A strict-correlation bound on the ground state of three electrons hopping on 12 sites of a triangular lattice

A finite lattice model has three spin-polarized electrons, at most one per site. Along two unit vectors at 60°, the sites are A (4,0), B (3,1), C (4,1), D (2,2), E (3,2), F (4,2), G (0,3), H (1,3), J (2,3), K (3,3), L (0,4), M (2,4):

       A
      B C
     D E F
  G H J K
   L   M

The softened Coulomb pair energy 120/(r + 2) is rounded to w = 40, 32, 30, 26, 24, 22, 21, 20 at squared distances r² = 1, 3, 4, 7, 9, 12, 13, 16. With n_i counting the particles on site i, the Hamiltonian is Ĥ = T + W, where W is the total repulsion and T hops with amplitude −t = −10 along the bonds AB, AC, BC, BD, BE, CE, CF, DE, DH, DJ, EF, EJ, EK, FK, GH, GL, HJ, HL, JK, JM, KM. E₀ is its lowest eigenvalue.

Bounds are rounded outwards (lower ones down, upper ones up). Gaps come from the printed numbers.

The pair energies are
   B  C  D  E  F  G  H  J  K  L  M
A 40 40 30 32 30 21 24 26 26 20 22
B    40 40 40 32 26 30 32 30 24 26
C       32 40 40 22 26 30 32 21 26
D          40 30 32 40 40 32 30 30
E             40 26 32 40 40 26 32
F                21 26 32 40 22 30
G                   40 30 24 40 26
H                      40 30 40 32
J                         40 32 40
K                            26 40
L                               30

Upper bounds. Without hopping, the best configuration (list of occupied sites) is AGM, with repulsion 21 + 22 + 26 = 69, so E₀ ≤ 69. A trial vector from diagonalizing 220 states gives E₀ ≤ 3.696, with ⟨n⟩ = A 0.35, B 0.24, C 0.30, D 0.08, E 0.20, F 0.12, G 0.37, H 0.25, J 0.23, K 0.31, L 0.35, M 0.21 (rounding makes them total 3.01). Gaps are relative to the 65.304 that hopping gains.

Lower bounds. For any potential u, Ĥ = (T + Σ u_i n_i) + (W − Σ u_i n_i). The first part describes free fermions, and is at least the sum of its lowest filled levels, which are rounded down here. The second is classical, and is at least its minimum over the 220 configurations.
1. Take u = 0. The filled levels sum to −40.421 − 23.687 − 18.714 = −82.822. The classical minimum is 69, at AGM. So E₀ ≥ −13.822 (gap 27%).
2. Take the mean field of the trial occupations, Σ_{j≠i} w_ij ⟨n_j⟩, rounded and shifted: u = (0, 16, 10, 26, 23, 16, 1, 17, 21, 11, 3, 11). The filled levels sum to −23.964 − 15.305 − 9.645 = −48.914. The classical minimum is 96 − 59 = 37, at DFH (tied with DFL and DFM). So E₀ ≥ −11.914 (gap 24%).
3. Maximize over u, which is Kohn–Sham theory with the strictly correlated functional, and round: u = (0, 10, 6, 14, 16, 6, 0, 10, 14, 8, 0, 6). The filled levels sum to −29.891 − 18.700 − 12.911 = −61.502. The classical minimum is 82 − 20 = 62, at ADM (tied with 17 others). So E₀ ≥ 0.498 (gap 4.9%).

Before u is rounded, mixtures of the free ground states and of the classical minima share one density, A 0.34, B 0.23, C 0.30, D 0.10, E 0.20, F 0.13, G 0.35, H 0.26, J 0.23, K 0.30, L 0.35, M 0.19 (uncertified; rounding makes them total 2.98). The determinant of the filled levels is itself a trial state, with energy at most 4.1. The gap of 3.198 has two sources: the trial vector lies 0.305 above step 3's sum of levels and 2.893 above its classical minimum. Eight of the vector's likeliest configurations are
configuration | repulsion W | Σu | W − Σu above its minimum | probability
AGK | 21 + 26 + 24 = 71 | 8 | 1 | 0.034
CGK | 22 + 32 + 24 = 78 | 14 | 2 | 0.033
AKL | 26 + 20 + 26 = 72 | 8 | 2 | 0.032
CKL | 32 + 21 + 26 = 79 | 14 | 3 | 0.031
BGK | 26 + 30 + 24 = 80 | 18 | 0 | 0.028
BKL | 30 + 24 + 26 = 80 | 18 | 0 | 0.027
CGJ | 22 + 30 + 30 = 82 | 20 | 0 | 0.027
AGJ | 21 + 26 + 30 = 77 | 14 | 1 | 0.026

Changing the hopping, with u optimized anew and each gap relative to that hopping's gain:
t | E₀ ≥, with u = 0 | E₀ ≥, best u | E₀ ≤ | gap
1 | 60.7 | 66.936 | 67.379 | 27%
2 | 52.4 | 61.54 | 62.77 | 20%
8 | 2.7 | 16.50 | 19.54 | 6.1%
10 | −13.9 | 0.498 | 3.696 | 4.9%
20 | −96.7 | −81.06 | −77.42 | 2.5%
80 | −593.6 | −576.86 | −572.75 | 0.64%